²⁰F in the p1/2–s1/2–d5/2 shell model with pairing and quadrupole forces, spin 0

²⁰F is modelled as three protons and five neutrons outside an inert ¹²C core, in the finite basis of the orbits 0p1/2, 1s1/2 and 0d5/2 at ε = 0, 3.1 and 3.9 MeV. They interact only through isovector pairing of time-reversed states, with G = 1 MeV (so that a J = 0 pair in one orbit gains (j + ½)G), and the force −0.2 MeV·(r₁r₂/b²)² P₂(cos θ₁₂) between distinct nucleons, for oscillator orbitals of length b. Bound E, the lowest of the 175 levels with spin I = 0 and either parity.

After allowing for any numerical error, bounds are rounded outwards (lower ones down, upper ones up). Gaps come from the printed numbers, and each set of other percentages is rounded to sum to 100%.

Diagonal elements of the interaction V, in MeV:
p1/2–p1/2, J = 0, 1: −1.00, 0
p1/2–s1/2, J = 0, 1: 0, 0 (T = 0) and 0, 0 (T = 1)
p1/2–d5/2, J = 2, 3: 0, 0 (T = 0) and 0, 0 (T = 1)
s1/2–s1/2, J = 0, 1: −1.00, 0
s1/2–d5/2, J = 2, 3: 0.08, −0.40 (T = 0) and −0.08, 0.40 (T = 1)
d5/2–d5/2, J = 0…5: −3.56, −0.37, −0.06, 0.23, 0.28, −0.20
Between J = 0 pairs in p1/2, s1/2, d5/2, V ≈ [−1.00, −1.00, −1.73; −1.00, −1.00, −2.42; −1.73, −2.42, −3.56].

Average over all determinants of protons (p1/2)² (s1/2)¹, neutrons (p1/2)² (s1/2)² (d5/2)¹. Pair counts times means of the unrounded V, isospin 0 then 1, are 3·0 + 3·(−1.000) for p1/2–p1/2, 1.5·0 + 1.5·(−1.000) for s1/2–s1/2 and 0.5·(−0.200) + 2.5·0.200 for s1/2–d5/2, with a mean of 0 for the other 16 pairs. With Σε = 13.2, this centroid, taken without regard to spin, is 9.10.

H is the sum over 28 pairs of V + (ε₁ + ε₂)/7, whose lowest eigenvalues, with their (J, T), are at least −4.976 (0⁺, 1), −0.001 (1⁺, 0), 0.001 (0⁺, 1) and 0.276 (3⁺, 0). So E ≥ 28·(−4.976) ≥ −139.33. By Yang's bound one pair state holds at most 8·14/(2·20) = 14/5 pairs, so filling the multiplets gives E ≥ (42/5)·(−4.976) + (42/5)·(−0.001) + (42/5)·0.001 + (14/5)·0.276 ≥ −41.03.

Minimizing ⟨H⟩ over two-body density matrices that obey necessary conditions gives a lower bound. Coupled to good angular momentum, the matrix has 30 entries, with ⟨I²⟩ = 0 and ⟨T²⟩ ≥ 2. D, Q and G require ⟨O†O⟩ ≥ 0 for O = aa, a†a† and a†a, and T1 and T2 require ⟨O†O + OO†⟩ ≥ 0 for a†a†a† and a†a†a, in blocks labelled by the rank, parity and isospin of O. Where a row's optimum clearly violates a block not yet imposed, one is named. The last row gives up isospin averaging, to fix exactly Z = 3 valence protons.
conditions | blocks, largest size | E ≥ | gap | violated eigenvalue | time
D | 16, 3 | −86.33 | 1571% | G(1⁺, 0): −3.4 | 20 ms
DQ | 32, 3 | −86.16 | 1568% | G(0⁻, 0): −3.0 | 30 ms
DG | 36, 3 | −2.24 | 99% | Q(1⁺, 0): −0.045 | 30 ms
DQG | 52, 3 | −2.23 | 98% | T2(1/2⁺, 1/2): −0.16 | 50 ms
+T1 | 75, 8 | −2.22 | 98% | T2(1/2⁺, 1/2): −0.13 | 80 ms
+T2 | 102, 24 | −0.43 | 67% | – | 0.2 s
+sharp Z | 110, 48 | −0.19 | 63% | – | 1 s
From above, diagonalization in the better parity sector (1,880 states, 0.1 s) gives 3.39. So −0.19 ≤ E ≤ 3.39 MeV, with the lower bound from the +sharp Z row, whose own certificate isn't printed. Gaps to that upper bound are shares of 5.71 MeV, the trial state's gain below the centroid.

In the trial state, the DQG certificate's squares make up its gap of 5.62 MeV (T² 59%, G 26%, D 15%, Q under 1%). Of its 20 G blocks, these matter most. Listed, from unrounded values, are the lowest eigenvalue at the DQ optimum, the MeV lost if the block is dropped, its squares' value in the trial state, and the main transitions in its leading square (where that is well determined).
block | eigenvalue | loss | value | transitions
(1⁺, 0) | −3.00 | 5.0 | 0.005 | –
(3⁺, 0) | −1.52 | 3.3 | 0.04 | 55% d5/2→s1/2, 26% s1/2→d5/2, 19% d5/2→d5/2
(3⁻, 0) | −1.52 | 2.4 | 0.08 | 88% d5/2→p1/2, 12% p1/2→d5/2
(2⁻, 0) | −1.52 | 1.8 | 0.06 | 88% d5/2→p1/2, 12% p1/2→d5/2
(2⁺, 0) | −1.52 | 1.1 | 0.01 | 62% d5/2→s1/2, 38% s1/2→d5/2
(1⁻, 0) | −3.00 | 0.86 | 0.01 | 87% s1/2→p1/2, 13% p1/2→s1/2
(0⁻, 0) | −3.00 | 0.68 | 0.005 | 87% s1/2→p1/2, 13% p1/2→s1/2
(5⁺, 0) | −0.73 | 0.65 | 0.01 | 100% d5/2→d5/2

The orbits' occupations (uncertified), and the number of pairs in the fullest J = 0 isotriplet:
optimum | p1/2 | s1/2 | d5/2 | pairs
DQ | 2.00 | 2.00 | 4.00 | 20.40
DQG | 2.97 | 1.92 | 3.10 | 3.12
+T1 | 3.00 | 1.86 | 3.14 | 3.11
+T2 | 3.60 | 1.63 | 2.77 | 3.14
diagonalization | 3.49 | 1.38 | 3.14 | 2.91

The lowest level of each of these spins, with the same H, has these two lower bounds and upper bound:
I | DQG | +T2, proton number fixed exactly | E ≤
0 | −2.23 | −0.19 | 3.39
1 | −2.10 | 0.11 | 6.35
2 | −1.81 | 0.75 | 5.34
3 | −1.36 | 1.75 | 5.21
4 | −0.70 | 3.12 | 5.98
5 | 0.29 | 4.88 | 7.16
6 | 1.77 | 7.08 | 10.99
These figures can't order I = 1, 2, 3 or 4 against I = 0. Above the I = 0 level, I = 5 lies at 1.49 to 7.35 and I = 6 lies at 3.69 to 11.18 MeV.